# Completing a square for each off-diagonal term: 4 electrons in 3 orbitals of methyl isocyanate

Methyl isocyanate (C₂H₃NO, SMILES CN=C=O, with its heavy atoms numbered from the left). Bond lengths in Å: N–C3 1.19; C1–H7 1.09. We keep 4 electrons in 3 localized RHF/cc-pVDZ orbitals, and freeze the other 26. Filled in the mean field: 1 = σ(C1–H7), 2 = π(N–C3). Empty: 3 = σ*(C1–H7). Only the repulsion integrals that round to at least 10 millihartree in size are kept, and the mean field of the others is included in h.

H = Σ h_pq E_pq + ½ Σ (pq|rs) (E_pq E_rs − δ_qr E_ps), where E_pq = a†_p↑ a_q↑ + a†_p↓ a_q↓. It is defined by these rounded integrals, in units of 5 millihartree, with h_pq = h_qp and (pq|rs) = (qp|rs) = (rs|pq). Any others are zero.
h11 = −386, h22 = −335, h33 = −210, h12 = 13, h13 = −12, h23 = 1
(11|11) = 140, (11|22) = 54, (11|33) = 127, (22|22) = 120, (22|33) = 53, (33|33) = 125
(13|13) = 31
(11|23) = −4, (22|13) = 6, (22|23) = 6, (33|23) = −4
(12|13) = −2

Proved bounds are rounded outwards, the gaps between them come from the printed numbers, and a number after “at most” is rounded up. Means, estimates and other approximate numbers below are rounded one at a time, so a list of them can miss its exact total in the last digit, and one that shows as zero may just be small. The bounds and gains that are used to compare choices come from unrounded coefficients, so a proof with rounded ones can differ from them. Choices that are combined are tuned again together, so their gains do not simply add.

The aim is to bound the lowest energy E with two up and two down electrons from below, by using the Cauchy–Schwarz inequality to trade every term that moves electrons for terms that only count them.

## A trial state

H is small enough to diagonalize numerically, so we use the ground state and its energy to choose a short trial state, allowing up to nine configurations and 30 determinants in all. For an upper bound, mix these configurations, where |220⟩ means a†_1↑ a†_1↓ a†_2↑ a†_2↓ acting on the vacuum, and so on:
φ1 = |220⟩
φ2 = |022⟩
The determinant |220⟩ has the energy −2·386 − 2·335 + 140 + 120 + 4·54 = −966. By the Slater–Condon rules, the lower triangle of ⟨φi|H + 966|φj⟩ is
φ1: 0
φ2: 31, 333
Take ψ = 10 φ1 − φ2. Then ⟨ψ|H + 966|ψ⟩ = −287 and ⟨ψ|ψ⟩ = 101, so E ≤ −966 − 287/101 ≤ −968.84.

## The terms to pay for

Write a1 = a_1↑ and b1 = a_1↓, x1 = a1†a1 and y1 = b1†b1 for their occupations, x1′ = 1 − x1, and so on. Let D be the part of H that is diagonal in these occupations. The ground state can be taken even or odd under reversing all spins. Then a term and its mirror image have the same mean, so we add their coefficients, and we average over each determinant and its mirror image. Measured from −966, D has the values
|220⟩ 0, |↑2↓⟩ 161, |2↑↓⟩ 173, |↑↓2⟩ 333, |022⟩ 333, |202⟩ 485

The amplitude of a single hop can depend on the other occupations. Wherever the hop can act, we can rewrite it by using x + x′ = 1 and the fixed numbers of electrons: the x′ add up to 1 and the y′ add up to 1. We choose the form whose pieces will be cheapest, which usually means factors that are rarely 1 in ψ:
a2†a1: 26 becomes 26 y1′ + 26 y2′ + 26 y3′
a3†a1: −24 + 12 x2 + 12 y2 becomes −12 y2′
a3†a2: 2 − 4 x1 − 8 y1 + 12 y2 − 8 y3 becomes 2 y1′ − 18 y2′ + 2 y3′

The rest of H is then Σ t (X + X†), with these terms.

| term | X | t | 2t ⟨X⟩ in ψ |
| --- | --- | --- | --- |
| 1 | a1†b3†b1a2 | −4 | 0.00 |
| 2 | a1†b3†b1a3 | 31 | 0.00 |
| 3 | a2†b3†b1a1 | −4 | 0.00 |
| 4 | a3†b3†b1a1 | 31 | −6.14 |
| 5 | y1′a2†a1 | 26 | 0.00 |
| 6 | y2′a2†a1 | 26 | 0.00 |
| 7 | y3′a2†a1 | 26 | 0.00 |
| 8 | y2′a3†a1 | −12 | 0.00 |
| 9 | y1′a3†a2 | 2 | 0.00 |
| 10 | y2′a3†a2 | −18 | 0.00 |
| 11 | y3′a3†a2 | 2 | 0.00 |

## Choosing how to factor each term

If X = ±A†B, and α and β are positive with αβ ≥ t², then
α A†A + β B†B + t (X + X†) = (αA ± tB)†(αA ± tB)/α + (β − t²/α) B†B ≥ 0.
So the term can be traded for −α A†A − β B†B, which is diagonal. In a state where these two have the means p and q, the best ratio is α/β = q/p, and the trade costs 2|t| √(pq). We want the factoring with the smallest pq, among those with at most two fermion operators in each factor. To estimate p and q, use ψ, adding 0.001 to the probability of every determinant, without normalizing again, so that none is free.

Term 2, a1†b3†b1a3:
(b3a1)†(b1a3): ⟨x1y3⟩ ≈ 0.004 and ⟨x3y1⟩ ≈ 0.004, which costs about 0.25
−(b1†a1)†(b3†a3): ⟨x1y1′⟩ ≈ 0.002 and ⟨x3y3′⟩ ≈ 0.002, which costs about 0.12
(a3†a1)†(b3†b1): ⟨x1x3′⟩ ≈ 0.993 and ⟨y1y3′⟩ ≈ 0.993, which costs about 61.57
(b1†b3)†(a1†a3): ⟨y1′y3⟩ ≈ 0.0129 and ⟨x1′x3⟩ ≈ 0.0129, which costs about 0.80
−(a3†b3)†(a1†b1): ⟨x3′y3⟩ ≈ 0.002 and ⟨x1′y1⟩ ≈ 0.002, which costs about 0.12
(a3†b1†)†(a1†b3†): ⟨x3′y1′⟩ ≈ 0.001 and ⟨x1′y3′⟩ ≈ 0.001, which costs about 0.06
Take (a3†b1†)†(a1†b3†).

Term 4, a3†b3†b1a1:
(b3a3)†(b1a1): ⟨x3y3⟩ ≈ 0.0139 and ⟨x1y1⟩ ≈ 0.9941, which costs about 7.29
−(b1†a3)†(b3†a1): ⟨x3y1′⟩ ≈ 0.0119 and ⟨x1y3′⟩ ≈ 0.9921, which costs about 6.74
(a1†a3)†(b3†b1): ⟨x1′x3⟩ ≈ 0.0129 and ⟨y1y3′⟩ ≈ 0.9931, which costs about 7.02
(b1†b3)†(a3†a1): ⟨y1′y3⟩ ≈ 0.0129 and ⟨x1x3′⟩ ≈ 0.9931, which costs about 7.02
−(a1†b3)†(a3†b1): ⟨x1′y3⟩ ≈ 0.0119 and ⟨x3′y1⟩ ≈ 0.9921, which costs about 6.74
(a1†b1†)†(a3†b3†): ⟨x1′y1′⟩ ≈ 0.0109 and ⟨x3′y3′⟩ ≈ 0.9911, which costs about 6.44
Take (a1†b1†)†(a3†b3†).

Term 5, y1′a2†a1:
(b1†a2)†(b1†a1): ⟨x2y1′⟩ ≈ 0.012 and ⟨x1y1′⟩ ≈ 0.002, which costs about 0.25
−(a1†b1†)†(a2†b1†): ⟨x1′y1′⟩ ≈ 0.011 and ⟨x2′y1′⟩ ≈ 0.001, which costs about 0.17
(y1′)†(a2†a1): ⟨y1′⟩ ≈ 0.013 and ⟨x1x2′⟩ ≈ 0.003, which costs about 0.32
(a1†a2)†(y1′): ⟨x1′x2⟩ ≈ 0.0129 and ⟨y1′⟩ ≈ 0.0129, which costs about 0.67
Take −(a1†b1†)†(a2†b1†).

Term 7, y3′a2†a1:
(b3†a2)†(b3†a1): ⟨x2y3′⟩ ≈ 0.9921 and ⟨x1y3′⟩ ≈ 0.9921, which costs about 51.59
−(a1†b3†)†(a2†b3†): ⟨x1′y3′⟩ ≈ 0.001 and ⟨x2′y3′⟩ ≈ 0.001, which costs about 0.05
(y3′)†(a2†a1): ⟨y3′⟩ ≈ 0.993 and ⟨x1x2′⟩ ≈ 0.003, which costs about 2.84
(a1†a2)†(y3′): ⟨x1′x2⟩ ≈ 0.0129 and ⟨y3′⟩ ≈ 0.9931, which costs about 5.89
Take −(a1†b3†)†(a2†b3†).

## Balancing the squares

Factor the other terms by the same rule. The bound will be the lowest value of what is left of D, so no determinant may be lowered too far. Each proof is tuned with a small margin for rounding and a slight preference for small α and β, which can lower its bound a little. With the ratios that suit ψ, |220⟩ would be left at about −3.3. Shifting the ratios numerically, to make the lowest value as high as possible, gives these.

| term | t | X | α A†A | β B†B | slack in ψ |
| --- | --- | --- | --- | --- | --- |
| 1 | −4 | (a2†b1†)†(a1†b3†) | 4 x2′y1′ | 4 x1′y3′ | 0.00 |
| 2 | 31 | (a3†b1†)†(a1†b3†) | 31 x3′y1′ | 31 x1′y3′ | 0.00 |
| 3 | −4 | (a1†b1†)†(a2†b3†) | 0.44 x1′y1′ | 37 x2′y3′ | 0.00 |
| 4 | 31 | (a1†b1†)†(a3†b3†) | 331 x1′y1′ | 2.91 x3′y3′ | 0.02 |
| 5 | 26 | −(a1†b1†)†(a2†b1†) | 2.81 x1′y1′ | 241 x2′y1′ | 0.03 |
| 6 | 26 | −(a1†b2†)†(a2†b2†) | 26 x1′y2′ | 26 x2′y2′ | 0.00 |
| 7 | 26 | −(a1†b3†)†(a2†b3†) | 26 x1′y3′ | 26 x2′y3′ | 0.00 |
| 8 | −12 | −(a1†b2†)†(a3†b2†) | 12 x1′y2′ | 12 x3′y2′ | 0.00 |
| 9 | 2 | −(a2†b1†)†(a3†b1†) | 2 x2′y1′ | 2 x3′y1′ | 0.00 |
| 10 | −18 | −(a2†b2†)†(a3†b2†) | 18 x2′y2′ | 18 x3′y2′ | 0.00 |
| 11 | 2 | −(a2†b3†)†(a3†b3†) | 199 x2′y3′ | 0.03 x3′y3′ | 0.03 |

What is left of D is
|220⟩ −2.94, |↑2↓⟩ 114, |2↑↓⟩ 27, |↑↓2⟩ 190.5, |022⟩ −1.25, |202⟩ 441
Its lowest value gives E ≥ −966 − 2.94 = −968.94. That is at most 0.10 below the upper bound. The slacks in the table account for 0.08, and determinants that are left above the lowest for 0.02.

We also scan for better squares, and try three candidates, but none adds enough to keep. The best would raise the bound by about 0.01 (computed, not proved).

## Result

So −968.94 ≤ E ≤ −968.84 is proved for this Hamiltonian. The window is 0.10 wide (about 0.50 millihartree), against the 2.84 by which the upper bound lies below the lowest determinant. Diagonalizing in floating point gives E ≈ −968.88, which isn't part of the proof.

# The same method for 4 electrons in 3 orbitals of methyl isocyanate with its C1–H7 bond stretched to 1.45 Å

Methyl isocyanate (C₂H₃NO, SMILES CN=C=O, with its heavy atoms numbered from the left), with its C1–H7 bond stretched from 1.09 to 1.45 Å. Bond lengths in Å: N–C3 1.19. We keep 4 electrons in 3 localized RHF/cc-pVDZ orbitals, and freeze the other 26. Filled in the mean field: 1 = σ(C1–H7), 2 = π(N–C3). Empty: 3 = σ*(C1–H7). Only the repulsion integrals that round to at least 10 millihartree in size are kept, and the mean field of the others is included in h.

H = Σ h_pq E_pq + ½ Σ (pq|rs) (E_pq E_rs − δ_qr E_ps), where E_pq = a†_p↑ a_q↑ + a†_p↓ a_q↓. It is defined by these rounded integrals, in units of 5 millihartree, with h_pq = h_qp and (pq|rs) = (qp|rs) = (rs|pq). Any others are zero.
h11 = −327, h22 = −329, h33 = −229, h12 = 13, h13 = −16, h23 = −1
(11|11) = 116, (11|22) = 51, (11|33) = 111, (22|22) = 120, (22|33) = 52, (33|33) = 114
(13|13) = 32, (23|23) = 2
(11|23) = −5, (22|13) = 8, (22|23) = 9, (33|23) = −6
(12|13) = −3

The aim is to bound the lowest energy E with two up and two down electrons from below, by using the Cauchy–Schwarz inequality to trade every term that moves electrons for terms that only count them.

## A trial state

H is small enough to diagonalize numerically, so we use the ground state and its energy to choose a short trial state, allowing up to nine configurations and 30 determinants in all. For an upper bound, mix these configurations, where |220⟩ means a†_1↑ a†_1↓ a†_2↑ a†_2↓ acting on the vacuum, and so on:
φ1 = |220⟩
φ2 = |022⟩
The determinant |220⟩ has the energy −2·327 − 2·329 + 116 + 120 + 4·51 = −872. By the Slater–Condon rules, the lower triangle of ⟨φi|H + 872|φj⟩ is
φ1: 0
φ2: 32, 194
Take ψ = 50 φ1 − 8 φ2. Then ⟨ψ|H + 872|ψ⟩ = −13184 and ⟨ψ|ψ⟩ = 2564, so E ≤ −872 − 13184/2564 ≤ −877.14.

## The terms to pay for

The ground state can be taken even or odd under reversing all spins. Then a term and its mirror image have the same mean, so we add their coefficients, and we average over each determinant and its mirror image. Measured from −872, D has the values
|220⟩ 0, |↑2↓⟩ 93, |2↑↓⟩ 120, |022⟩ 194, |↑↓2⟩ 215, |202⟩ 370

The amplitude of a single hop can depend on the other occupations. Wherever the hop can act, we can rewrite it by using x + x′ = 1 and the fixed numbers of electrons: the x′ add up to 1 and the y′ add up to 1. We choose the form whose pieces will be cheapest, which usually means factors that are rarely 1 in ψ:
a2†a1: 26 becomes 26 y1′ + 26 y2′ + 26 y3′
a3†a1: −32 + 16 x2 + 16 y2 becomes −16 y2′
a3†a2: −2 − 4 x1 − 10 y1 + 18 y2 − 12 y3 becomes −28 y2′ + 2 y3′

The rest of H is then Σ t (X + X†), with these terms.

| term | X | t | 2t ⟨X⟩ in ψ |
| --- | --- | --- | --- |
| 1 | a1†b3†b1a2 | −6 | 0.00 |
| 2 | a1†b3†b1a3 | 32 | 0.00 |
| 3 | a2†b3†b1a1 | −6 | 0.00 |
| 4 | a2†b3†b2a3 | 2 | 0.00 |
| 5 | a3†b3†b1a1 | 32 | −9.98 |
| 6 | a3†b3†b2a2 | 2 | 0.00 |
| 7 | y1′a2†a1 | 26 | 0.00 |
| 8 | y2′a2†a1 | 26 | 0.00 |
| 9 | y3′a2†a1 | 26 | 0.00 |
| 10 | y2′a3†a1 | −16 | 0.00 |
| 11 | y2′a3†a2 | −28 | 0.00 |
| 12 | y3′a3†a2 | 2 | 0.00 |

## Choosing how to factor each term

Term 2, a1†b3†b1a3:
(b3a1)†(b1a3): ⟨x1y3⟩ ≈ 0.004 and ⟨x3y1⟩ ≈ 0.004, which costs about 0.26
−(b1†a1)†(b3†a3): ⟨x1y1′⟩ ≈ 0.002 and ⟨x3y3′⟩ ≈ 0.002, which costs about 0.13
(a3†a1)†(b3†b1): ⟨x1x3′⟩ ≈ 0.978 and ⟨y1y3′⟩ ≈ 0.978, which costs about 62.59
(b1†b3)†(a1†a3): ⟨y1′y3⟩ ≈ 0.028 and ⟨x1′x3⟩ ≈ 0.028, which costs about 1.79
−(a3†b3)†(a1†b1): ⟨x3′y3⟩ ≈ 0.002 and ⟨x1′y1⟩ ≈ 0.002, which costs about 0.13
(a3†b1†)†(a1†b3†): ⟨x3′y1′⟩ ≈ 0.001 and ⟨x1′y3′⟩ ≈ 0.001, which costs about 0.06
Take (a3†b1†)†(a1†b3†).

Term 3, a2†b3†b1a1:
(b3a2)†(b1a1): ⟨x2y3⟩ ≈ 0.029 and ⟨x1y1⟩ ≈ 0.979, which costs about 2.02
−(b1†a2)†(b3†a1): ⟨x2y1′⟩ ≈ 0.027 and ⟨x1y3′⟩ ≈ 0.977, which costs about 1.95
(a1†a2)†(b3†b1): ⟨x1′x2⟩ ≈ 0.02796 and ⟨y1y3′⟩ ≈ 0.97804, which costs about 1.98
(b1†b3)†(a2†a1): ⟨y1′y3⟩ ≈ 0.028 and ⟨x1x2′⟩ ≈ 0.003, which costs about 0.11
−(a1†b3)†(a2†b1): ⟨x1′y3⟩ ≈ 0.027 and ⟨x2′y1⟩ ≈ 0.002, which costs about 0.09
(a1†b1†)†(a2†b3†): ⟨x1′y1′⟩ ≈ 0.026 and ⟨x2′y3′⟩ ≈ 0.001, which costs about 0.06
Take (a1†b1†)†(a2†b3†).

Term 5, a3†b3†b1a1:
(b3a3)†(b1a1): ⟨x3y3⟩ ≈ 0.029 and ⟨x1y1⟩ ≈ 0.979, which costs about 10.78
−(b1†a3)†(b3†a1): ⟨x3y1′⟩ ≈ 0.027 and ⟨x1y3′⟩ ≈ 0.977, which costs about 10.39
(a1†a3)†(b3†b1): ⟨x1′x3⟩ ≈ 0.02796 and ⟨y1y3′⟩ ≈ 0.97804, which costs about 10.58
(b1†b3)†(a3†a1): ⟨y1′y3⟩ ≈ 0.02796 and ⟨x1x3′⟩ ≈ 0.97804, which costs about 10.58
−(a1†b3)†(a3†b1): ⟨x1′y3⟩ ≈ 0.027 and ⟨x3′y1⟩ ≈ 0.977, which costs about 10.39
(a1†b1†)†(a3†b3†): ⟨x1′y1′⟩ ≈ 0.02596 and ⟨x3′y3′⟩ ≈ 0.97604, which costs about 10.19
Take (a1†b1†)†(a3†b3†).

Term 7, y1′a2†a1:
(b1†a2)†(b1†a1): ⟨x2y1′⟩ ≈ 0.027 and ⟨x1y1′⟩ ≈ 0.002, which costs about 0.38
−(a1†b1†)†(a2†b1†): ⟨x1′y1′⟩ ≈ 0.02596 and ⟨x2′y1′⟩ ≈ 0.00100, which costs about 0.26
(y1′)†(a2†a1): ⟨y1′⟩ ≈ 0.028 and ⟨x1x2′⟩ ≈ 0.003, which costs about 0.48
(a1†a2)†(y1′): ⟨x1′x2⟩ ≈ 0.02796 and ⟨y1′⟩ ≈ 0.02796, which costs about 1.45
Take −(a1†b1†)†(a2†b1†).

Term 9, y3′a2†a1:
(b3†a2)†(b3†a1): ⟨x2y3′⟩ ≈ 0.97704 and ⟨x1y3′⟩ ≈ 0.97704, which costs about 50.81
−(a1†b3†)†(a2†b3†): ⟨x1′y3′⟩ ≈ 0.001 and ⟨x2′y3′⟩ ≈ 0.001, which costs about 0.05
(y3′)†(a2†a1): ⟨y3′⟩ ≈ 0.978 and ⟨x1x2′⟩ ≈ 0.003, which costs about 2.82
(a1†a2)†(y3′): ⟨x1′x2⟩ ≈ 0.02796 and ⟨y3′⟩ ≈ 0.97804, which costs about 8.60
Take −(a1†b3†)†(a2†b3†).

## Balancing the squares

Factor the other terms by the same rule. With the ratios that suit ψ, |022⟩ would be left at about −8.5. Shifting the ratios numerically, to make the lowest value as high as possible, gives these.

| term | t | X | α A†A | β B†B | slack in ψ |
| --- | --- | --- | --- | --- | --- |
| 1 | −6 | (a2†b1†)†(a1†b3†) | 5.57 x2′y1′ | 6.47 x1′y3′ | 0.00 |
| 2 | 32 | (a3†b1†)†(a1†b3†) | 32 x3′y1′ | 32 x1′y3′ | 0.00 |
| 3 | −6 | (a1†b1†)†(a2†b3†) | 0.57 x1′y1′ | 64 x2′y3′ | 0.01 |
| 4 | 2 | (a3†b2†)†(a2†b3†) | 2 x3′y2′ | 2 x2′y3′ | 0.00 |
| 5 | 32 | (a1†b1†)†(a3†b3†) | 196 x1′y1′ | 5.23 x3′y3′ | 0.01 |
| 6 | 2 | (a2†b2†)†(a3†b3†) | 197 x2′y2′ | 0.03 x3′y3′ | 0.03 |
| 7 | 26 | −(a1†b1†)†(a2†b1†) | 1.75 x1′y1′ | 387 x2′y1′ | 0.04 |
| 8 | 26 | −(a1†b2†)†(a2†b2†) | 24.15 x1′y2′ | 28 x2′y2′ | 0.00 |
| 9 | 26 | −(a1†b3†)†(a2†b3†) | 38.6 x1′y3′ | 17.52 x2′y3′ | 0.00 |
| 10 | −16 | −(a1†b2†)†(a3†b2†) | 22 x1′y2′ | 11.64 x3′y2′ | 0.00 |
| 11 | −28 | −(a2†b2†)†(a3†b2†) | 41.5 x2′y2′ | 18.9 x3′y2′ | 0.00 |
| 12 | 2 | −(a2†b3†)†(a3†b3†) | 132 x2′y3′ | 0.04 x3′y3′ | 0.04 |

What is left of D is
|220⟩ −5.3, |↑2↓⟩ 38.465, |2↑↓⟩ −4.03, |022⟩ −4.32, |↑↓2⟩ −4.36, |202⟩ 103.5
Its lowest value gives E ≥ −872 − 5.3 = −877.3. That is at most 0.16 below the upper bound. The slacks in the table account for 0.13, and determinants that are left above the lowest for 0.02. Rounding accounts for the remaining 0.01.

## Looking for better squares

No ratios can do much better with these squares, because they can't rule out a mixture of determinants with about these probabilities, each including its mirror image, in which the terms lower the energy by as much as the squares allow:
|220⟩ 0.974, |↑2↓⟩ 0.000020, |2↑↓⟩ 0.00038, |022⟩ 0.026, |↑↓2⟩ 0.00022, |202⟩ 0.000049
These are rounded, and any under 0.000001 are left out, so they may not add up to exactly 1.

A new square can help only if it rules that mixture out.
- Another factoring can help only if its pq is smaller for the mixture.
- Putting 1 = a†a + aa† between A† and B, for any spin orbital, gives factors with one more fermion operator, which lower fewer determinants.
- A square of two products lets its term lower the energy, whatever its sign in ψ. If the term doesn't really lower the energy, add a third product that cancels the other two on ψ. Its cross terms change other terms' coefficients.

For each term, we scan all the other factorings, and all the ways to insert 1 just once in its present factoring, to find which cost least for the mixture. We also scan the terms' factors for a third product that cancels well. The candidates are the most promising few of each kind, judged by their costs and by the terms' signs in ψ.

With the best unrounded ratios, the squares so far give about −877.24. Here are the candidates that the scan picks, with costs from the unrounded probabilities, and each with the rise from that when all the ratios are balanced again (computed, not proved).
1. Factor some of term 1 as −(a2†b3)†(a1†b1). Its cost for the mixture goes from 0.00 to 0.00. Rise: 0.00.
2. Square a1†b1† − a2†b3† + 0.16 a3†b3† for term 3. That term's full cost for the mixture is 0.03, and it contributes 0.00 in ψ. Rise: 0.04.
3. Factor some of term 4 as −(b2†a2)†(b3†a3). Its cost for the mixture goes from 0.00 to 0.00. Rise: 0.00.
We add them in turn, largest rise first, and keep up to four that each gain more than 0.03 plus 6% of the gap to the upper bound, both alone and on top of those already kept. If together they close less than 15% of that gap, we keep none.
Take candidate 2, for a bound of about −877.20.

We scan again, and try two candidates, but none raises the bound by as much as 0.01 (computed, not proved).

## The improved proof

With |A|² = A†A, subtract
12.5|a1†b1† − a2†b3† + 0.16 a3†b3†|², which takes 12.5 x1′y1′ + 12.5 x2′y3′ + 0.32 x3′y3′ from D
That leaves t = 6.5 for term 3, t = 30 for term 5 and t = 0 for term 12.

| term | t | X | α A†A | β B†B | slack in ψ |
| --- | --- | --- | --- | --- | --- |
| 1 | −6 | (a2†b1†)†(a1†b3†) | 5.66 x2′y1′ | 6.37 x1′y3′ | 0.00 |
| 2 | 32 | (a3†b1†)†(a1†b3†) | 32 x3′y1′ | 32 x1′y3′ | 0.00 |
| 3 | 6.5 | (a1†b1†)†(a2†b3†) | 0.41 x1′y1′ | 104 x2′y3′ | 0.01 |
| 4 | 2 | (a3†b2†)†(a2†b3†) | 2 x3′y2′ | 2 x2′y3′ | 0.00 |
| 5 | 30 | (a1†b1†)†(a3†b3†) | 184 x1′y1′ | 4.9 x3′y3′ | 0.01 |
| 6 | 2 | (a2†b2†)†(a3†b3†) | 197 x2′y2′ | 0.03 x3′y3′ | 0.03 |
| 7 | 26 | −(a1†b1†)†(a2†b1†) | 1.73 x1′y1′ | 393 x2′y1′ | 0.04 |
| 8 | 26 | −(a1†b2†)†(a2†b2†) | 24.5 x1′y2′ | 27.6 x2′y2′ | 0.00 |
| 9 | 26 | −(a1†b3†)†(a2†b3†) | 26 x1′y3′ | 26 x2′y3′ | 0.00 |
| 10 | −16 | −(a1†b2†)†(a3†b2†) | 15.15 x1′y2′ | 16.9 x3′y2′ | 0.00 |
| 11 | −28 | −(a2†b2†)†(a3†b2†) | 28 x2′y2′ | 28 x3′y2′ | 0.00 |

What is left of D is
|220⟩ −5.25, |↑2↓⟩ 44.815, |2↑↓⟩ 24.3, |022⟩ −4.64, |↑↓2⟩ −4.155, |202⟩ 117.4
Its lowest value gives E ≥ −872 − 5.25 = −877.25. That is at most 0.11 below the upper bound. The slacks in the table account for 0.09, the squares of three products for 0.00, and determinants that are left above the lowest for 0.02.

## Result

So −877.25 ≤ E ≤ −877.14 is proved for this Hamiltonian. The window is 0.11 wide (about 0.55 millihartree), against the 5.14 by which the upper bound lies below the lowest determinant. Diagonalizing in floating point gives E ≈ −877.20, which isn't part of the proof.

# The same method for 4 electrons in 3 orbitals of methyl isocyanate with its C1–H7 bond stretched to 1.95 Å

Methyl isocyanate (C₂H₃NO, SMILES CN=C=O, with its heavy atoms numbered from the left), with its C1–H7 bond stretched from 1.09 to 1.95 Å. Bond lengths in Å: N–C3 1.19. We keep 4 electrons in 3 localized RHF/cc-pVDZ orbitals, and freeze the other 26. Filled in the mean field: 1 = σ(C1–H7), 2 = π(N–C3). Empty: 3 = σ*(C1–H7). Only the repulsion integrals that round to at least 10 millihartree in size are kept, and the mean field of the others is included in h.

H = Σ h_pq E_pq + ½ Σ (pq|rs) (E_pq E_rs − δ_qr E_ps), where E_pq = a†_p↑ a_q↑ + a†_p↓ a_q↓. It is defined by these rounded integrals, in units of 5 millihartree, with h_pq = h_qp and (pq|rs) = (qp|rs) = (rs|pq). Any others are zero.
h11 = −273, h22 = −323, h33 = −229, h12 = 13, h13 = −18, h23 = −4
(11|11) = 94, (11|22) = 47, (11|33) = 94, (22|22) = 118, (22|33) = 53, (33|33) = 101
(13|13) = 32, (23|23) = 4
(11|13) = −3, (11|23) = −7, (22|13) = 10, (22|23) = 13, (33|12) = −2, (33|13) = 3, (33|23) = −7
(12|13) = −5

The aim is to bound the lowest energy E with two up and two down electrons from below, by using the Cauchy–Schwarz inequality to trade every term that moves electrons for terms that only count them.

## A trial state

H is small enough to diagonalize numerically, so we use the ground state and its energy to choose a short trial state, allowing up to nine configurations and 30 determinants in all. For an upper bound, mix these configurations, where |↑2↓⟩ means a†_1↑ a†_2↑ a†_2↓ a†_3↓ acting on the vacuum, and so on:
φ1 = |220⟩
φ2 = |022⟩
φ3 = |↑2↓⟩ − |↓2↑⟩
φ4 = |↑↓2⟩ − |↓↑2⟩
φ5 = |202⟩
The determinant |220⟩ has the energy −2·273 − 2·323 + 94 + 118 + 4·47 = −792. By the Slater–Condon rules, the lower triangle of ⟨φi|H + 792|φj⟩ is
φ1: 0
φ2: 32, 111
φ3: −2, 10, 168
φ4: 0, 18, −10, 288
φ5: 4, 0, 0, 18, 295
Take ψ = 100 φ1 − 27 φ2 + 3 φ3 + 2 φ4 − φ5. Then ⟨ψ|H + 792|ψ⟩ = −94678 and ⟨ψ|ψ⟩ = 10756, so E ≤ −792 − 94678/10756 ≤ −800.80.

## The terms to pay for

The ground state can be taken even or odd under reversing all spins. Then a term and its mirror image have the same mean, so we add their coefficients, and we average over each determinant and its mirror image. Measured from −792, D has the values
|220⟩ 0, |↑2↓⟩ 52, |2↑↓⟩ 91, |022⟩ 111, |↑↓2⟩ 144, |202⟩ 295

The amplitude of a single hop can depend on the other occupations. Wherever the hop can act, we can rewrite it by using x + x′ = 1 and the fixed numbers of electrons: the x′ add up to 1 and the y′ add up to 1. We choose the form whose pieces will be cheapest, which usually means factors that are rarely 1 in ψ:
a2†a1: 26 − 4 x3 − 4 y3 becomes 18 y1′ + 18 y2′ + 22 y3′
a3†a1: −36 − 6 y1 + 20 x2 + 20 y2 + 6 y3 becomes 10 y1′ − 16 y2′ − 2 y3′
a3†a2: −8 − 4 x1 − 14 y1 + 26 y2 − 14 y3 becomes −40 y2′

The rest of H is then Σ t (X + X†), with these terms.

| term | X | t | 2t ⟨X⟩ in ψ |
| --- | --- | --- | --- |
| 1 | a1†b3†b1a2 | −10 | −0.01 |
| 2 | a1†b3†b1a3 | 32 | 0.05 |
| 3 | a2†b3†b1a1 | −10 | 0.00 |
| 4 | a2†b3†b2a3 | 4 | 0.00 |
| 5 | a3†b3†b1a1 | 32 | −16.07 |
| 6 | a3†b3†b2a2 | 4 | −0.07 |
| 7 | y1′a2†a1 | 18 | −0.18 |
| 8 | y2′a2†a1 | 18 | −0.01 |
| 9 | y3′a2†a1 | 22 | 0.00 |
| 10 | y1′a3†a1 | 10 | −0.15 |
| 11 | y2′a3†a1 | −16 | 0.00 |
| 12 | y3′a3†a1 | −2 | −0.11 |
| 13 | y2′a3†a2 | −40 | 0.00 |

## Choosing how to factor each term

Term 2, a1†b3†b1a3:
(b3a1)†(b1a3): ⟨x1y3⟩ ≈ 0.0053 and ⟨x3y1⟩ ≈ 0.0053, which costs about 0.34
−(b1†a1)†(b3†a3): ⟨x1y1′⟩ ≈ 0.003 and ⟨x3y3′⟩ ≈ 0.003, which costs about 0.19
(a3†a1)†(b3†b1): ⟨x1x3′⟩ ≈ 0.9336 and ⟨y1y3′⟩ ≈ 0.9336, which costs about 59.75
(b1†b3)†(a1†a3): ⟨y1′y3⟩ ≈ 0.072 and ⟨x1′x3⟩ ≈ 0.072, which costs about 4.61
−(a3†b3)†(a1†b1): ⟨x3′y3⟩ ≈ 0.003 and ⟨x1′y1⟩ ≈ 0.003, which costs about 0.19
(a3†b1†)†(a1†b3†): ⟨x3′y1′⟩ ≈ 0.0018 and ⟨x1′y3′⟩ ≈ 0.0018, which costs about 0.12
Take (a3†b1†)†(a1†b3†).

Term 3, a2†b3†b1a1:
(b3a2)†(b1a1): ⟨x2y3⟩ ≈ 0.073 and ⟨x1y1⟩ ≈ 0.934, which costs about 5.22
−(b1†a2)†(b3†a1): ⟨x2y1′⟩ ≈ 0.0706 and ⟨x1y3′⟩ ≈ 0.9317, which costs about 5.13
(a1†a2)†(b3†b1): ⟨x1′x2⟩ ≈ 0.07198 and ⟨y1y3′⟩ ≈ 0.93355, which costs about 5.18
(b1†b3)†(a2†a1): ⟨y1′y3⟩ ≈ 0.0720 and ⟨x1x2′⟩ ≈ 0.0035, which costs about 0.32
−(a1†b3)†(a2†b1): ⟨x1′y3⟩ ≈ 0.070 and ⟨x2′y1⟩ ≈ 0.002, which costs about 0.24
(a1†b1†)†(a2†b3†): ⟨x1′y1′⟩ ≈ 0.069 and ⟨x2′y3′⟩ ≈ 0.001, which costs about 0.17
Take (a1†b1†)†(a2†b3†).

Term 5, a3†b3†b1a1:
(b3a3)†(b1a1): ⟨x3y3⟩ ≈ 0.07261 and ⟨x1y1⟩ ≈ 0.93381, which costs about 16.67
−(b1†a3)†(b3†a1): ⟨x3y1′⟩ ≈ 0.0701 and ⟨x1y3′⟩ ≈ 0.9317, which costs about 16.36
(a1†a3)†(b3†b1): ⟨x1′x3⟩ ≈ 0.0720 and ⟨y1y3′⟩ ≈ 0.9336, which costs about 16.59
(b1†b3)†(a3†a1): ⟨y1′y3⟩ ≈ 0.0720 and ⟨x1x3′⟩ ≈ 0.9336, which costs about 16.59
−(a1†b3)†(a3†b1): ⟨x1′y3⟩ ≈ 0.0701 and ⟨x3′y1⟩ ≈ 0.9317, which costs about 16.36
(a1†b1†)†(a3†b3†): ⟨x1′y1′⟩ ≈ 0.0688 and ⟨x3′y3′⟩ ≈ 0.9307, which costs about 16.19
Take (a1†b1†)†(a3†b3†).

Term 7, y1′a2†a1:
(b1†a2)†(b1†a1): ⟨x2y1′⟩ ≈ 0.0706 and ⟨x1y1′⟩ ≈ 0.0032, which costs about 0.54
−(a1†b1†)†(a2†b1†): ⟨x1′y1′⟩ ≈ 0.0688 and ⟨x2′y1′⟩ ≈ 0.0014, which costs about 0.35
(y1′)†(a2†a1): ⟨y1′⟩ ≈ 0.0720 and ⟨x1x2′⟩ ≈ 0.0035, which costs about 0.57
(a1†a2)†(y1′): ⟨x1′x2⟩ ≈ 0.072 and ⟨y1′⟩ ≈ 0.072, which costs about 2.59
Take −(a1†b1†)†(a2†b1†).

## Balancing the squares

Factor the other terms by the same rule. With the ratios that suit ψ, |↑2↓⟩ would be left at about −45.5. Shifting the ratios numerically, to make the lowest value as high as possible, gives these.

| term | t | X | α A†A | β B†B | slack in ψ |
| --- | --- | --- | --- | --- | --- |
| 1 | −10 | (a2†b1†)†(a1†b3†) | 43.7 x2′y1′ | 2.29 x1′y3′ | 0.01 |
| 2 | 32 | (a3†b1†)†(a1†b3†) | 32 x3′y1′ | 32 x1′y3′ | 0.11 |
| 3 | −10 | (a1†b1†)†(a2†b3†) | 1.14 x1′y1′ | 88 x2′y3′ | 0.08 |
| 4 | 4 | (a3†b2†)†(a2†b3†) | 4 x3′y2′ | 4 x2′y3′ | 0.00 |
| 5 | 32 | (a1†b1†)†(a3†b3†) | 113 x1′y1′ | 9.07 x3′y3′ | 0.03 |
| 6 | 4 | (a2†b2†)†(a3†b3†) | 213 x2′y2′ | 0.08 x3′y3′ | 0.02 |
| 7 | 18 | −(a1†b1†)†(a2†b1†) | 1.45 x1′y1′ | 224 x2′y1′ | 0.00 |
| 8 | 18 | −(a1†b2†)†(a2†b2†) | 15 x1′y2′ | 21.6 x2′y2′ | 0.00 |
| 9 | 22 | −(a1†b3†)†(a2†b3†) | 7.09 x1′y3′ | 68.3 x2′y3′ | 0.01 |
| 10 | 10 | −(a1†b1†)†(a3†b1†) | 3.51 x1′y1′ | 28.5 x3′y1′ | 0.11 |
| 11 | −16 | −(a1†b2†)†(a3†b2†) | 22.5 x1′y2′ | 11.38 x3′y2′ | 0.01 |
| 12 | −2 | −(a1†b3†)†(a3†b3†) | 20 x1′y3′ | 0.2 x3′y3′ | 0.09 |
| 13 | −40 | −(a2†b2†)†(a3†b2†) | 67.8 x2′y2′ | 23.6 x3′y2′ | 0.01 |

What is left of D is
|220⟩ −9.35, |↑2↓⟩ −8.94, |2↑↓⟩ −8.64, |022⟩ −8.1, |↑↓2⟩ −8.6, |202⟩ −7.4
Its lowest value gives E ≥ −792 − 9.35 = −801.35. That is at most 0.55 below the upper bound. The slacks in the table account for 0.48, and determinants that are left above the lowest for 0.09. Rounding accounts for the remaining −0.02.

## Looking for better squares

No ratios can do much better with these squares, because they can't rule out a mixture of determinants with about these probabilities, each including its mirror image, in which the terms lower the energy by as much as the squares allow:
|220⟩ 0.908, |↑2↓⟩ 0.017, |2↑↓⟩ 0.0018, |022⟩ 0.071, |↑↓2⟩ 0.00091, |202⟩ 0.00031
These are rounded, and any under 0.000001 are left out, so they may not add up to exactly 1.

With the best unrounded ratios, the squares so far give about −801.24. Here are the candidates that the scan picks, with costs from the unrounded probabilities, and each with the rise from that when all the ratios are balanced again (computed, not proved).
1. Square a3†b1† + a1†b3† − 0.22 a1†b1† for term 2. That term's full cost for the mixture is 0.56, and it contributes 0.05 in ψ. Rise: 0.29.
2. Factor some of term 4 as (b2†b3)†(a2†a3). Its cost for the mixture goes from 0.01 to 0.01. Rise: 0.00.
3. Square a1†b3† − a2†b3† − 0.11 a1†b1† for term 9. That term's full cost for the mixture is 0.12, and it contributes 0.00 in ψ. Rise: 0.00.
4. Square a1†b1† − a3†b1† + 0.24 a3†b3† for term 10. That term's full cost for the mixture is 0.50, and it contributes −0.15 in ψ. Rise: 0.00.
5. Factor some of term 11 as (b2†a3)†(b2†a1). Its cost for the mixture goes from 0.02 to 0.03. Rise: 0.00.
Take candidate 1, for a bound of about −800.95.

We scan again, and try five candidates, but none raises the bound by as much as 0.01 (computed, not proved).

## The improved proof

With |A|² = A†A, subtract
22.7|a3†b1† + a1†b3† − 0.22 a1†b1†|², which takes 22.7 x3′y1′ + 22.7 x1′y3′ + 1.09868 x1′y1′ from D
That leaves t = 9.3 for term 2 and t = 0.012 for term 10.

| term | t | X | α A†A | β B†B | slack in ψ |
| --- | --- | --- | --- | --- | --- |
| 1 | −10 | (a2†b1†)†(a1†b3†) | 23.7 x2′y1′ | 4.22 x1′y3′ | 0.00 |
| 2 | 9.3 | (a3†b1†)†(a1†b3†) | 9.3 x3′y1′ | 9.3 x1′y3′ | 0.03 |
| 3 | −10 | (a1†b1†)†(a2†b3†) | 0.93 x1′y1′ | 108 x2′y3′ | 0.06 |
| 4 | 4 | (a3†b2†)†(a2†b3†) | 4 x3′y2′ | 4 x2′y3′ | 0.00 |
| 5 | 32 | (a1†b1†)†(a3†b3†) | 116 x1′y1′ | 8.83 x3′y3′ | 0.01 |
| 6 | 4 | (a2†b2†)†(a3†b3†) | 225 x2′y2′ | 0.08 x3′y3′ | 0.02 |
| 7 | 18 | −(a1†b1†)†(a2†b1†) | 1.33 x1′y1′ | 245 x2′y1′ | 0.00 |
| 8 | 18 | −(a1†b2†)†(a2†b2†) | 15.89 x1′y2′ | 20.4 x2′y2′ | 0.00 |
| 9 | 22 | −(a1†b3†)†(a2†b3†) | 11.61 x1′y3′ | 41.7 x2′y3′ | 0.01 |
| 10 | 0.012 | −(a1†b1†)†(a3†b1†) | 0.01 x1′y1′ | 0.06 x3′y1′ | 0.00 |
| 11 | −16 | −(a1†b2†)†(a3†b2†) | 20 x1′y2′ | 12.8 x3′y2′ | 0.01 |
| 12 | −2 | −(a1†b3†)†(a3†b3†) | 41 x1′y3′ | 0.1 x3′y3′ | 0.02 |
| 13 | −40 | −(a2†b2†)†(a3†b2†) | 57 x2′y2′ | 28.08 x3′y2′ | 0.01 |

What is left of D is
|220⟩ −9.01, |↑2↓⟩ −8.445, |2↑↓⟩ −8.29, |022⟩ −8.36868, |↑↓2⟩ −8.295, |202⟩ −7.4
Its lowest value gives E ≥ −792 − 9.01 = −801.01. That is at most 0.21 below the upper bound. The slacks in the table account for 0.17, the squares of three products for 0.00, and determinants that are left above the lowest for 0.05. Rounding accounts for the remaining −0.01.

## Result

So −801.01 ≤ E ≤ −800.80 is proved for this Hamiltonian. The window is 0.21 wide (about 1.1 millihartree), against the 8.8 by which the upper bound lies below the lowest determinant. Diagonalizing in floating point gives E ≈ −800.84, which isn't part of the proof.